Entropy of the five-colouring problem on the square-kagome lattice

The infinite square-kagome lattice has sites A to F in each cell (x,y). The bonds are A–B, A–C, A–D, A–F(0,−1), B–C(1,0), B–E, B–F(0,−1), C–D, C–E(−1,0), D–E, D–F, E–F and their translates, where a bare letter means cell 0. Each site has one of the colours a, b, c, d, e, and δᵢⱼ is 1 for equal colours and 0 otherwise. The Boltzmann weight has a factor (1 − δᵢⱼ) for each bond. Z sums these weights on a box of N sites with free boundaries. Bound p = lim (ln Z)/N, the entropy per site.

Bounds are rounded outwards (lower ones down, upper ones up). Gaps and percentages come from the printed numbers.

Give the states a, b, c, d, e independent probabilities (1, 0, 0, 0, 0) on A and E; (0, 0, 0, 1/2, 1/2) on B and D; (0, 1/2, 1/2, 0, 0) on C and F, which breaks no exclusion. No state has an entropy above p, so p ≥ 0.4620.

Order the sites by y, then x, then letter, and write the weight as a product of one factor W per site, which depends on that site and on a few earlier ones, its shield. Summing over the last site turns its W into a number R(shield), and so on backwards, so each site multiplies Z by between min R and max R. Moving a positive factor from some sites in one W to their translates in another leaves p unchanged, and can make R more even. Each site is numbered 0, and its shield 1, 2, … is the first k of its list, but always includes those before the semicolon, with which it interacts.
A: F(0,−1); B(−1,0), E(−1,0), F(1,−1), F(−1,0), F(2,−1), F(−2,0)
B: A, F(0,−1); F(1,−1), B(−1,0), E(−1,0), F(2,−1), F(−1,0)
C: A, E(−1,0), B(−1,0); B, F(1,−1), F(−1,0), F(2,−1)
D: C, A; B, F(1,−1), F(−1,0), F(2,−1), F(−2,0)
E: D, B; F(1,−1), F(−1,0), F(2,−1), F(−2,0), F(3,−1)
F: E, D; F(−1,0), F(1,−1), F(−2,0), B, F(2,−1)
Shield states are listed up to permuting the colours. States that break an exclusion within the shield cannot occur, and are left out.

With nothing moved, only the sites that interact with site 0 matter.
A: W = (1 − δ₀₁), and R = 4 always.
B: With the exclusion already obeyed on 1–2, W = (1 − δ₀₁)(1 − δ₀₂), and R = 3 always.
C: With the exclusion already obeyed on 2–3, W = (1 − δ₀₁)(1 − δ₀₂)(1 − δ₀₃), so R(aab) = R(aba) = 3, R(abc) = 2.
D: With the exclusion already obeyed on 1–2, W = (1 − δ₀₁)(1 − δ₀₂), and R = 3 always.
E: W = (1 − δ₀₁)(1 − δ₀₂), so R(aa) = 4, R(ab) = 3.
F: With the exclusion already obeyed on 1–2, W = (1 − δ₀₁)(1 − δ₀₂), and R = 3 always.
Hence 4 × 3 × 2 × 3 × 3 × 3 ≤ e^(6p) ≤ 4 × 3 × 3 × 3 × 4 × 3, and 1.078 ≤ p ≤ 1.195.

At k = 3, move factors from 1,2 of A to 3,0 of B; 1,3 of A to 3,0 of E; 1,2 of C to 0,3 of A; 1,3 of C to 0,2 of A; 2,3 of E to 0,3 of B and 1,2 of E to 0,3 of D.
A: With the exclusion already obeyed on 2–3, W = (1 − δ₀₁) · (10/9)^(δ₁₂ + δ₁₃) · (3/2)^(δ₀₂ + δ₀₃), and R = 5/3 + 3×10/9 = 5 always.
B: With the exclusion already obeyed on 1–2, W = (1 − δ₀₁)(1 − δ₀₂) · (9/10)^δ₀₃ · (26/25)^δ₀₃, so R(aba) = R(abb) = 3, R(abc) = 117/125 + 2 = 367/125.
C: With the exclusion already obeyed on 2–3, W = (1 − δ₀₁)(1 − δ₀₂)(1 − δ₀₃) · (2/3)^(δ₁₂ + δ₁₃), and R = 3×2/3 = 2 always.
D: With the exclusion already obeyed on 1–2 and 2–3, W = (1 − δ₀₁)(1 − δ₀₂) · (9/7)^δ₀₃, so R(aba) = 3, R(abc) = 9/7 + 2 = 23/7.
E: W = (1 − δ₀₁)(1 − δ₀₂) · (9/10)^δ₀₃ · (25/26)^δ₂₃ · (7/9)^δ₁₂, so R(aaa) = 4×175/234 = 350/117, R(aab) = 7/10 + 3×7/9 = 91/30, R(aba) = 3, R(abb) = 3×25/26 = 75/26, R(abc) = 9/10 + 2 = 29/10.
F: With the exclusion already obeyed on 1–2, W = (1 − δ₀₁)(1 − δ₀₂), and R = 3 always.
Hence 5 × 367/125 × 2 × 3 × 75/26 × 3 ≤ e^(6p) ≤ 5 × 3 × 2 × 23/7 × 91/30 × 3, and 1.106 ≤ p ≤ 1.134.

At k = 4, move factors from 1,2 of A to 3,0 of B; 1,3 of A to 3,0 of E; 1,3 of B to 0,4 of A; 2,3 of B to 3,0 of F; 1,2 of C to 0,3 of A; 1,3 of C to 0,2 of A; 1,3 of D to 0,4 of C; 2,3 of E to 0,3 of B and 1,2 of E to 0,3 of D.
A: With the exclusion already obeyed on 2–3, W = (1 − δ₀₁) · (10/9)^(δ₁₂ + δ₁₃) · (41/40)^δ₀₄ · (3/2)^(δ₀₂ + δ₀₃), so R(aaba) = R(abaa) = R(abca) = 5/3 + 3×10/9 = 5, R(aabb) = R(abab) = 41/24 + 3×10/9 = 121/24, R(aabc) = R(abac) = 5/3 + 41/36 + 2×10/9 = 181/36, R(abcb) = R(abcc) = 123/80 + 3/2 + 2 = 403/80, R(abcd) = 2×3/2 + 41/40 + 1 = 201/40.
B: With the exclusion already obeyed on 1–2, W = (1 − δ₀₁)(1 − δ₀₂) · (9/10)^δ₀₃ · (40/41)^(δ₁₃ + δ₂₃) · (29/28)^δ₀₃, so R(abca) = R(abcb) = R(abcc) = R(abcd) = 261/280 + 2 = 821/280, and otherwise R = 120/41.
C: With the exclusion already obeyed on 2–3 and 1–4, W = (1 − δ₀₁)(1 − δ₀₂)(1 − δ₀₃) · (2/3)^(δ₁₂ + δ₁₃) · (10/11)^δ₀₄, so R(aabc) = R(abac) = 20/33 + 2×2/3 = 64/33, R(abcd) = 10/11 + 1 = 21/11, and otherwise R = 2.
D: With the exclusion already obeyed on 1–2 and 2–3, W = (1 − δ₀₁)(1 − δ₀₂) · (11/10)^δ₁₃ · (13/10)^δ₀₃, and R = 3×11/10 = 33/10 always.
E: W = (1 − δ₀₁)(1 − δ₀₂) · (9/10)^δ₀₃ · (28/29)^δ₂₃ · (10/13)^δ₁₂, so R(aaaa) = R(aaab) = 4×280/377 = 1120/377, R(abba) = R(abbb) = R(abbc) = 3×28/29 = 84/29, R(abca) = R(abcb) = R(abcc) = R(abcd) = 9/10 + 2 = 29/10, and otherwise R = 3.
F: With the exclusion already obeyed on 1–2, W = (1 − δ₀₁)(1 − δ₀₂) · (41/40)^δ₀₃, so R(abca) = R(abcb) = R(abcc) = R(abcd) = 41/40 + 2 = 121/40, and otherwise R = 3.
Hence 5 × 120/41 × 21/11 × 33/10 × 84/29 × 3 ≤ e^(6p) ≤ 121/24 × 821/280 × 2 × 33/10 × 3 × 121/40, and 1.114 ≤ p ≤ 1.132.

Next, arbitrary moved factors are optimized for each side separately, the lower one by a local search. The upper bound is then the Markov entropy decomposition, which replaces the entropy per site by that of a site given its shield. Gaps are relative to Δ ≈ 1.12, the midpoint of the best bounds.
k | shield states | p ≥ | p ≤ | gap/Δ | time
1 | 9 | 1.078 | 1.195 | 10% | 0.2 s
2 | 10 | 1.079 | 1.195 | 10% | 0.2 s
3 | 19 | 1.107 | 1.133 | 2.3% | 0.3 s
4 | 59 | 1.1191 | 1.1276 | 0.76% | 0.8 s
5 | 197 | 1.12239 | 1.12326 | 0.078% | 9 s
6 | 740 | 1.12264 | 1.12292 | 0.025% | 0.4 s
7 | 3,144 | 1.122708 | 1.122736 | 0.0025% | 8 s

The Bethe approximation, 1.1632, lies 3.6% of Δ above the best upper bound. At k = 5, the upper bound is 1.195 with nothing moved, no better with one-site factors, 1.12433 with pairs, 1.12368 with triples and 1.12326 with four-site factors, as with all factors.